Ground-state bootstrap of a chain of double wells

On the whole of ℝ³, with ħ = 1, H = ½(p_x² + p_y² + p_z²) + V and
  V = −2(x² + y² + z²) + (x⁴ + y⁴ + z⁴) + 0.5(y² − z²)² + x²y² − 0.25x².
Bound the ground energy E₀ on both sides.

Bounds, including derived ones, are rounded outwards (lower ones down, upper ones up). Widths and growth factors come from the printed numbers, and keep two significant digits.

Expanded, V = x⁴ + x²y² + 1.5y⁴ − y²z² + 1.5z⁴ − 2.25x² − 2y² − 2z². The ground state is invariant under z → −z, y → −y and x → −x. The partial derivatives of V are
  V_x = 4x³ + 2xy² − 4.5x
  V_y = 2x²y + 6y³ − 2yz² − 4y
  V_z = −2y²z + 6z³ − 4z
Stationarity, ⟨[H, O]⟩ = 0, gives
  O = xp_x: ⟨p_x²⟩ = 4⟨x⁴⟩ + 2⟨x²y²⟩ − 4.5⟨x²⟩
  O = yp_y: ⟨p_y²⟩ = 2⟨x²y²⟩ + 6⟨y⁴⟩ − 2⟨y²z²⟩ − 4⟨y²⟩
  O = zp_z: ⟨p_z²⟩ = −2⟨y²z²⟩ + 6⟨z⁴⟩ − 4⟨z²⟩
So E₀ = ⟨ε⟩, with ε = 3x⁴ + 3x²y² + 4.5y⁴ − 3y²z² + 4.5z⁴ − 4.5x² − 4y² − 4z².

Every state has ⟨O†O⟩ ≥ 0, and the ground state also has ⟨O†[H, O]⟩ ≥ 0, as O cannot lower its energy. For O = ∂_x + W, with a polynomial W, these are ⟨P⟩ ≥ 0 and ⟨N⟩ ≥ 0, where
  P = xV_x + W² − W_x, N = ½V_xx − 2WV_x + 0.5|∇W|², and likewise in the other variables.

From below:
  O = ∂_x + 0.6x: P₁ = 4x⁴ + 2x²y² − 4.14x² − 0.6
  O = ∂_y + 0.6y: P₂ = 2x²y² + 6y⁴ − 2y²z² − 3.64y² − 0.6
  O = ∂_z + 0.5z: P₃ = −2y²z² + 6z⁴ − 3.75z² − 0.5
  ε − 0.5P₁ − 0.5P₂ − 0.5P₃ = x⁴ + x²y² + 1.5y⁴ − y²z² + 1.5z⁴ − 2.43x² − 2.18y² − 2.125z² + 0.85
This equals −2.1 + vᵀGv, where the positive pivots of G's Gaussian elimination show that it is a sum of squares:
  v = (z², y², x², 1), G = [1.5, −0.5, 0, −1.0625; −0.5, 1.5, 0.5, −1.09; 0, 0.5, 1, −1.215; −1.0625, −1.09, −1.215, 2.95], pivots ≈ 1.5, 1.3, 0.81, 0.075
Hence E₀ ≥ −2.1.

From above:
  O = ∂_x + 2.2x: N₄ = −17.6x⁴ − 8.8x²y² + 25.8x² + y² + 0.17
  O = ∂_y + 3.5y: N₅ = −14x²y² − 42y⁴ + 14y²z² + x² + 37y² − z² + 4.125
  O = ∂_z + 3.1z: N₆ = 12.4y²z² − 37.2z⁴ − y² + 33.8z² + 2.805
  −ε − 0.171N₄ − 0.108N₅ − 0.121N₆ = 0.0096x⁴ + 0.0168x²y² + 0.036y⁴ − 0.0124y²z² + 0.0012z⁴ − 0.0198x² − 0.046y² + 0.0182z² − 0.813975
This equals −0.86 + 0.01z² + 0.003x²z² + vᵀGv:
  v = (z², y², x², 1), G = [0.0012, −0.0062, −0.0015, 0.0041; −0.0062, 0.036, 0.0084, −0.023; −0.0015, 0.0084, 0.0096, −0.0099; 0.0041, −0.023, −0.0099, 0.046025], pivots ≈ 0.0012, 0.0040, 0.0076, 0.029
Hence E₀ ≤ 0.86.

Give weight 1 to x, y and z and weight 2 to each momentum. Both conditions, for all O up to a total weight, and stationarity, for products of two such O, form a semidefinite program in the moments. Its least and greatest ⟨H⟩ bound E₀, and its duals are checked exactly. The width between the bounds is relative to the zero-point energy, E₀ − min V ≈ 2.50.

constraints | free moments | lower | upper | width | seconds
⟨V⟩ with position moments only | 9 | −2.4808 | none | — | 0.03
weight 2, without ⟨O†[H, O]⟩ ≥ 0 | 9 | −2.03 | none | — | 0.03
weight 2 (13 operators) | 9 | −2.03 | 0.82 | 1.1 | 0.06
weight 3 (32 operators) | 22 | −0.061 | 0.67 | 0.29 | 0.1
weight 4 (71 operators) | 43 | 0.0208 | 0.18 | 0.064 | 0.4
weight 5 (140 operators) | 81 | 0.022600 | 0.0249 | 9.2×10⁻⁴ | 2
weight 6 (259 operators) | 137 | 0.0226494 | 0.022673 | 9.4×10⁻⁶ | 17

Trial states give E₀ ≤ 0.045 (Hartree product) and E₀ ≤ 0.0226535 (24 oscillator states a variable). The bootstrap's upper bound passes the first at weight 5.

With constraints left out at weight 5, each bound's distance from the opposite end of the best interval, [0.0226494, 0.0226535], grows by the factor in brackets:

restriction | lower | upper
momenta appear in no product | −0.09 (×2100) | 0.80 (×350)
no product of two momenta | 0.0208 (×35) | 0.21 (×83)
no O above weight 2 mixes variables | 0.002 (×390) | 0.23 (×92)
no O of weight 5 acts on x | 0.02205 (×11) | 0.083 (×27)
no O of weight 5 acts on z | 0.0215 (×22) | 0.090 (×30)

The same constraints bound other means. The further columns are uncertified.

mean of | certified at weight 5 | a loose optimum at weight 2, without ⟨O†[H, O]⟩ ≥ 0 | Hartree product state
x² | [0.54435, 0.54481] | 0.8251 | 0.54
y² | [0.41019, 0.41069] | 0.78 | 0.40
z² | [0.47359, 0.47417] | 0.97 | 0.47
x²y² | [0.20016, 0.20067] | 0.65 | 0.22
y²z² | [0.21555, 0.21644] | 0.76 | 0.19
x²z² | [0.25434, 0.25526] | 0.80 | 0.25
x⁴ | [0.66326, 0.66420] | 0.6807 | 0.65
p_x² | [0.6044, 0.6061] | 0.30 | 0.60

The loose optimum has ⟨x⁴⟩/⟨x²⟩² = 1.00, as if |x| took a single value, while the true ratio is in [2.234, 2.242]. The covariance of x² and y² is in [−0.02359, −0.02261], so they are anticorrelated. O = x − 0.12x³ − 0.05xy² − 0.01xz² has zero mean, ⟨O[H, O]⟩ ≤ 0.328 and ⟨O²⟩ ≥ 0.3803, so E₁ − E₀ ≤ 0.863 (diagonalization gives 0.853).